One electron on the bare nuclei of C₃H₂FNO (SMILES Fc1ncco1)

The 8 nuclei of C₃H₂FNO are fixed by this idealized Z-matrix, in bohr and degrees:
F1
C2 F1 2.55
N3 C2 2.5 F1 123
C4 N3 2.6 C2 104 F1 180
C5 C4 2.6 N3 110 C2 0
O6 C5 2.55 C4 108 N3 0
H7 C4 2.05 N3 122 C2 180
H8 C5 2.05 C4 135 N3 180
One nonrelativistic electron in ℝ³ has H = −½Δ − Σ Zᵢ/rᵢ in atomic units. We enclose the deepest levels of this ion, C₃H₂FNO⁴³⁺.

Bounds are rounded outwards (lower ones down, upper ones up). Percentages come from the printed numbers.

Near a nucleus Z, the other 7 attract by Φ + U₁ + U₂ + …, where the multipole Uₗ has the angular mean square (Mₗrˡ)²/(2l+1), so M₁ is the field. Its 1s level should be near e = −Z²/2 − Φ. Distances are shown rounded, but all sums use them unrounded.
F1: Φ = 6/2.55 + 7/4.44 + 6/6.49 + 6/6.56 + 8/4.56 + 2×1/8.36 ≈ 7.764, so e ≈ −48.264. The fields, 0.92 from C2, 0.38 from O6, 0.36 from N3, 0.14 from C4 and 3 more, combine to M₁ = 1.88; M₂ = 0.515 and M₃ = 0.163.
C2: Φ = 9/2.55 + 7/2.5 + 6/4.02 + 6/4.09 + 8/2.62 + 1/5.98 + 1/6.02 ≈ 12.674, so e ≈ −30.674. The fields, 1.4 from F1, 1.2 from O6, 1.1 from N3, 0.37 from C4 and 3 more, combine to M₁ = 0.614; M₂ = 0.864 and M₃ = 0.420.
N3: Φ = 9/4.44 + 6/2.5 + 6/2.6 + 6/4.26 + 8/4.28 + 1/4.08 + 1/6.29 ≈ 10.419, so e ≈ −34.919. The fields, 0.96 from C2, 0.89 from C4, 0.46 from F1, 0.44 from O6 and 3 more, combine to M₁ = 2.04; M₂ = 0.531 and M₃ = 0.239.
C4: Φ = 9/6.49 + 6/4.02 + 7/2.6 + 6/2.6 + 8/4.17 + 1/2.05 + 1/4.30 ≈ 10.520, so e ≈ −28.520. The fields, 1.0 from N3, 0.89 from C5, 0.46 from O6, 0.37 from C2 and 3 more, combine to M₁ = 1.87; M₂ = 0.554 and M₃ = 0.260.
C5: Φ = 9/6.56 + 6/4.09 + 7/4.26 + 6/2.6 + 8/2.55 + 1/4.19 + 1/2.05 ≈ 10.653, so e ≈ −28.653. The fields, 1.2 from O6, 0.89 from C4, 0.39 from N3, 0.36 from C2 and 3 more, combine to M₁ = 1.95; M₂ = 0.589 and M₃ = 0.287.
O6: Φ = 9/4.56 + 6/2.62 + 7/4.28 + 6/4.17 + 6/2.55 + 1/6.16 + 1/3.93 ≈ 10.110, so e ≈ −42.110. The fields, 0.92 from C5, 0.87 from C2, 0.43 from F1, 0.38 from N3 and 3 more, combine to M₁ = 1.93; M₂ = 0.506 and M₃ = 0.226.

Cutting space into disjoint balls and their exterior, with Neumann conditions, lowers every level. For a nucleus alone in a ball of radius d, the slopes of hydrogen's regular s and p solutions at Zd give floors, in units of Z²: F (d = 1.2) has its first two levels above −0.501×81 and −0.136×81; O (d = 0.7) has its first two levels above −0.503×64 and −0.181×64; N (d = 0.8) has its first two levels above −0.503×49 and −0.181×49; C (d = 0.8) has its first two levels above −0.509×36 and −0.193×36; H (d = 0.6) has no level under −2.557. In C2's ball the others attract by at most Σ Z/(distance − 0.8) ≈ 9/1.75 + 7/1.7 + 6/3.22 + 6/3.29 + 8/1.82 + 1/5.18 + 1/5.22, which rounds up to 17.8. The exterior's potential is harmonic, so it is lowest on some ball's surface. For each ball, here are that attraction, the floors under its first two levels, and the floor under the potential on its surface.
ball | others | first | second | surface
F1 | 11.6 | −52.2 | −22.7 | −19.1
C2 | 17.8 | −36.2 | −24.8 | −25.3
N3 | 13.9 | −38.6 | −22.8 | −22.7
C4 | 14.2 | −32.6 | −21.2 | −21.7
C5 | 14.5 | −32.9 | −21.5 | −22.0
O6 | 12.9 | −45.1 | −24.5 | −24.4
H8 (the worst H) | 11.9 | −14.5 | – | −13.6
So at most 6 levels lie under ρ = −25.3, set by C2's surface, and the ground energy is at least −52.2, against −968 for the united atom.

With that count, Temple's lower bound lies about σ²/(−25.3 − e) under the energy of a trial function with variance σ². A plain 1s has σ² ≈ M₁²/Z² + 9M₂²/2Z⁴ + 45M₃²/Z⁶. The factor 1 + Σ Uₗ(1/(lZ²) + r/((l+1)Z)), over l ≤ L, cancels those multipoles and gains about 9M₁²/4Z⁴ + 15M₂²/2Z⁶ + 525M₃²/8Z⁸.
F1: σ² ≈ 1.88²/81 + 0.515²/1458 + 0.163²/11810 ≈ 0.044, and with every remainder bounded it is at most 0.044, costing 0.044/23.0 = 0.0019. Polarizing gains 0.0012 + 3.7×10⁻⁶ + 4.1×10⁻⁸, and leaves σ² ≤ 0.00026, 1.5×10⁻⁵, 1.2×10⁻⁵ for L = 1, 2, 3.
C2: σ² ≈ 0.614²/36 + 0.864²/288 + 0.420²/1037 ≈ 0.013, and with every remainder bounded it is at most 0.014, costing 0.014/5.37 = 0.0026. Polarizing gains 0.00065 + 0.00012 + 6.9×10⁻⁶, and leaves σ² ≤ 0.0030, 0.00022, 3.0×10⁻⁵ for L = 1, 2, 3.
N3: σ² ≈ 2.04²/49 + 0.531²/534 + 0.239²/2614 ≈ 0.085, and with every remainder bounded it is at most 0.086, costing 0.086/9.62 = 0.0089. Polarizing gains 0.0039 + 1.8×10⁻⁵ + 6.5×10⁻⁷, and leaves σ² ≤ 0.00080, 0.00015, 0.00012 for L = 1, 2, 3.
C4: σ² ≈ 1.87²/36 + 0.554²/288 + 0.260²/1037 ≈ 0.098, and with every remainder bounded it is at most 0.099, costing 0.099/3.22 = 0.031. Polarizing gains 0.0061 + 4.9×10⁻⁵ + 2.6×10⁻⁶, and leaves σ² ≤ 0.0019, 0.00040, 0.00032 for L = 1, 2, 3.
C5: σ² ≈ 1.95²/36 + 0.589²/288 + 0.287²/1037 ≈ 0.11, and with every remainder bounded it is at most 0.11, costing 0.11/3.35 = 0.033. Polarizing gains 0.0066 + 5.6×10⁻⁵ + 3.2×10⁻⁶, and leaves σ² ≤ 0.0022, 0.00049, 0.00039 for L = 1, 2, 3.
O6: σ² ≈ 1.93²/64 + 0.506²/910 + 0.226²/5825 ≈ 0.058, and with every remainder bounded it is at most 0.059, costing 0.059/16.8 = 0.0035. Polarizing gains 0.0020 + 7.3×10⁻⁶ + 2.0×10⁻⁷, and leaves σ² ≤ 0.00037, 4.3×10⁻⁵, 3.2×10⁻⁵ for L = 1, 2, 3.

Lehmann's method treats the 6 functions together: if (H−λ)(H−ρ) is negative on the span of m of them, m levels lie between λ and ρ. Terms between sites are bounded by Cauchy–Schwarz. This and Ritz's upper bounds take 0.7 s of interval arithmetic. The table has each level's enclosure without polarization, its widths before rounding as L grows, and the best enclosure.
level | near | L=0 | widths at L=1, 2, 3 | best | width/Φ
1 | F1 | [−48.2656, −48.2636] | 1×10⁻⁵, 6×10⁻⁷, 4×10⁻⁷ | [−48.2649068, −48.2649063] | 6×10⁻⁶%
2 | O6 | [−42.1138, −42.1102] | 2×10⁻⁵, 2×10⁻⁶, 2×10⁻⁶ | [−42.112323, −42.112321] | 2×10⁻⁵%
3 | N3 | [−34.9279, −34.9188] | 8×10⁻⁵, 1×10⁻⁵, 1×10⁻⁵ | [−34.92283, −34.92281] | 0.0002%
4 | C2 | [−30.6769, −30.6743] | 0.0006, 4×10⁻⁵, 6×10⁻⁶ | [−30.675133, −30.675126] | 6×10⁻⁵%
5 | C5 | [−28.686, −28.653] | 0.0007, 0.0002, 0.0001 | [−28.6602, −28.6600] | 0.002%
6 | C4 | [−28.551, −28.519] | 0.0006, 0.0001, 0.0001 | [−28.5258, −28.5256] | 0.002%

The C levels spread over at least 2.14, from C2 up to C4. To more digits C5's e is in [−28.6533505, −28.6533504], so level 5 lies between 0.00664 and 0.00685 below it. The balls' −52.2 was 8.2% too low.